Density-matrix conditions for a 12-site piece of the triangular lattice in the Hubbard model

The sites, with one orbital each, lie on a triangular grid:

   1
 2   3           4
       5   6   7   8
     9  10  11
              12

The 17 nearest-neighbour bonds are 1–2–3, 5–6–7–8, 9–10–11–12, 1–3, 3–5, 4–7, 4–8, 5–9, 5–10, 6–10, 6–11 and 7–11. The Hamiltonian is H = −t Σ hᵢⱼ + Σ εᵢnᵢ + U Σ nᵢ↑nᵢ↓, where hᵢⱼ = Σσ (c†ᵢσ cⱼσ + h.c.) hops along a bond. Here t = 1 and U = 4, so energies are in units of t. The site energy εᵢ is 3 on sites 4 and 8, and 0 elsewhere.

We bound E₀, the lowest energy of this finite lattice model with 12 electrons and any spin, by minimizing ⟨H⟩ under conditions that every two-electron density matrix obeys. The dual solutions are verified in interval arithmetic.

Bounds are rounded outwards (lower ones down, upper ones up). Gaps, gains and their percentages come from the printed numbers.

The one-electron levels are −3.336, −2.141, −1.456, −0.492, 0.276, 0.362, 1, 1.205, 1.647, 2.029, 2.904 and 4, so 12 free electrons close a shell below a gap of 0.638. The best determinant found, which breaks spin symmetry with |n↑ − n↓| up to 0.86, gives E₀ ≤ −1.505 and a Lanczos vector of spin 0 over 853,776 determinants gives E₀ ≤ −3.076, a correlation energy of 1.571.

Averaged over spin rotations and the four permutations of the sites that preserve H, the one- and two-electron density matrices have 2967 distinct entries, which fix ⟨H⟩ and are tied by ⟨Σnᵢ⟩ = 12 and ⟨c†c(Σnᵢ − 12)⟩ = 0. Condition D asks for ⟨A†A⟩ ≥ 0 for every combination A of products cc, which gives blocks of 78 singlet and 66 triplet pairs. Alone, it lets all 66 electron pairs take the ground state of two electrons with the one-body terms divided by 11. That energy is at least −0.5224 for a singlet and −0.4980 for a triplet, so E₀ ≥ 66×(−0.5224) = −34.4784. This puts 10.42 electrons in one orbital.

Q does the same for c†c†, and G for c†c less a constant, with 144 charge and 144 spin operators. T1 and T2 ask for ⟨A†A + AA†⟩ ≥ 0 with A made of ccc or of c†cc, in which three-electron terms cancel. Here their terms lie on at most two sites or on one of the 26 connected triples. Symmetry splits the blocks further.

conditions | largest block | seconds | E₀ ≥ | gap/correlation energy
DQ | 57 | 7.4 | −6.171 | 197%
DG | 102 | 14 | −4.144 | 68%
DQG | 102 | 14 | −3.747 | 43%
DQG + T1 | 136 | 17 | −3.589 | 33%
DQG + T2 terms within a bond | 102 | 12 | −3.727 | 41%
DQG + T2 terms on any two sites | 286 | 15 | −3.585 | 32%
DQG + T1 + T2 | 418 | 50 | −3.364 | 18%

The optima found violate the missing conditions by these lowest eigenvalues, for A with a unit vector of coefficients over distinct products of spin orbitals.

optimum | Q (singlet, triplet) | G (charge, spin) | T1 (spin ½, 3/2) | T2 (spin ½, 3/2)
D | −4.6, −4.6 | −13, −52 | −4.4, −3.9 | −35, −34
DQ | imposed | −0.49, −0.53 | −0.10, −0.048 | −0.60, −0.54
DG | −0.12, −0.023 | imposed | −0.059, −0.0056 | −0.087, −0.042
DQG | imposed | imposed | −0.038, −0.0068 | −0.053, −0.047
DQG + T1 | imposed | imposed | imposed | −0.027, −0.039

A most violated T2 operator at the DQG optimum has 2%, 78% and 20% of its weight on one, two and three sites. Of the 0.383 that T1 and T2 gain together, T1 alone brings 41% and T2 within bonds 5%. Taking one block out of DQG lowers its unrounded bound by 0.414 for G's spin block, 0.319 for Q's singlets, 0.298 for D's singlets, 0.064 for G's charge block and 0.016 for Q's triplets, and by under 0.001 for D's triplets. Some of the uncertified optimal moments compare with the symmetry-averaged trial state's as follows.

moment | DQ | DQG | all five | trial state
⟨n₁⟩ | 1.009 | 1.062 | 1.033 | 0.968
⟨n₃⟩ | 1.085 | 1.093 | 1.101 | 1.119
⟨n₄⟩ | 0.690 | 0.549 | 0.532 | 0.530
⟨n₅⟩ | 1.088 | 1.098 | 1.113 | 1.111
⟨n₆⟩ | 1.092 | 1.119 | 1.141 | 1.195
⟨n₁↑n₁↓⟩ | 0.055 | 0.113 | 0.109 | 0.074
⟨n₃↑n₃↓⟩ | 0.116 | 0.154 | 0.172 | 0.179
⟨n₄↑n₄↓⟩ | 0.002 | 0.019 | 0.022 | 0.025
⟨n₅↑n₅↓⟩ | 0.123 | 0.170 | 0.198 | 0.202
⟨n₆↑n₆↓⟩ | 0.124 | 0.176 | 0.207 | 0.261
⟨h₁₂⟩ | 1.362 | 0.888 | 1.016 | 1.343
⟨h₁₃⟩ | 0.537 | 0.652 | 0.587 | 0.405
⟨h₃₅⟩ | 1.278 | 1.014 | 1.129 | 1.236
⟨h₄₇⟩ | 0.980 | 1.102 | 1.119 | 1.144
⟨h₄₈⟩ | 1.212 | 0.998 | 0.990 | 1.002
⟨S₁·S₂⟩ | −1.117 | −0.289 | −0.343 | −0.581
⟨S₁·S₃⟩ | −0.174 | −0.121 | −0.077 | −0.010
⟨S₃·S₅⟩ | −0.784 | −0.267 | −0.333 | −0.403
⟨S₄·S₇⟩ | −0.391 | −0.205 | −0.202 | −0.204
natural occupation 5 | 1.821 | 1.627 | 1.639 | 1.745
natural occupation 6 | 1.628 | 1.353 | 1.423 | 1.611
natural occupation 7 | 0.328 | 0.618 | 0.525 | 0.319
natural occupation 8 | 0.181 | 0.380 | 0.369 | 0.296

As the electron number N varies, the first three rungs give these lower bounds.

N | best determinant | trial spin | E₀ ≤ | DQ | DG | DQG | last gap/correlation energy
8 | −9.208 | 0 | −10.540 | −12.682 | −11.083 | −10.970 | 32%
9 | −7.846 | 1/2 | −9.252 | −11.910 | −10.031 | −9.903 | 46%
10 | −6.287 | 1 | −7.659 | −10.693 | −8.557 | −8.461 | 58%
11 | −4.384 | 1/2 | −5.717 | −8.857 | −6.607 | −6.446 | 55%
12 | −1.505 | 0 | −3.076 | −6.171 | −4.144 | −3.747 | 43%
13 | 1.557 | 1/2 | 0.251 | −2.563 | −1.168 | −0.372 | 48%
14 | 5.082 | 0 | 4.029 | 1.664 | 2.284 | 3.451 | 55%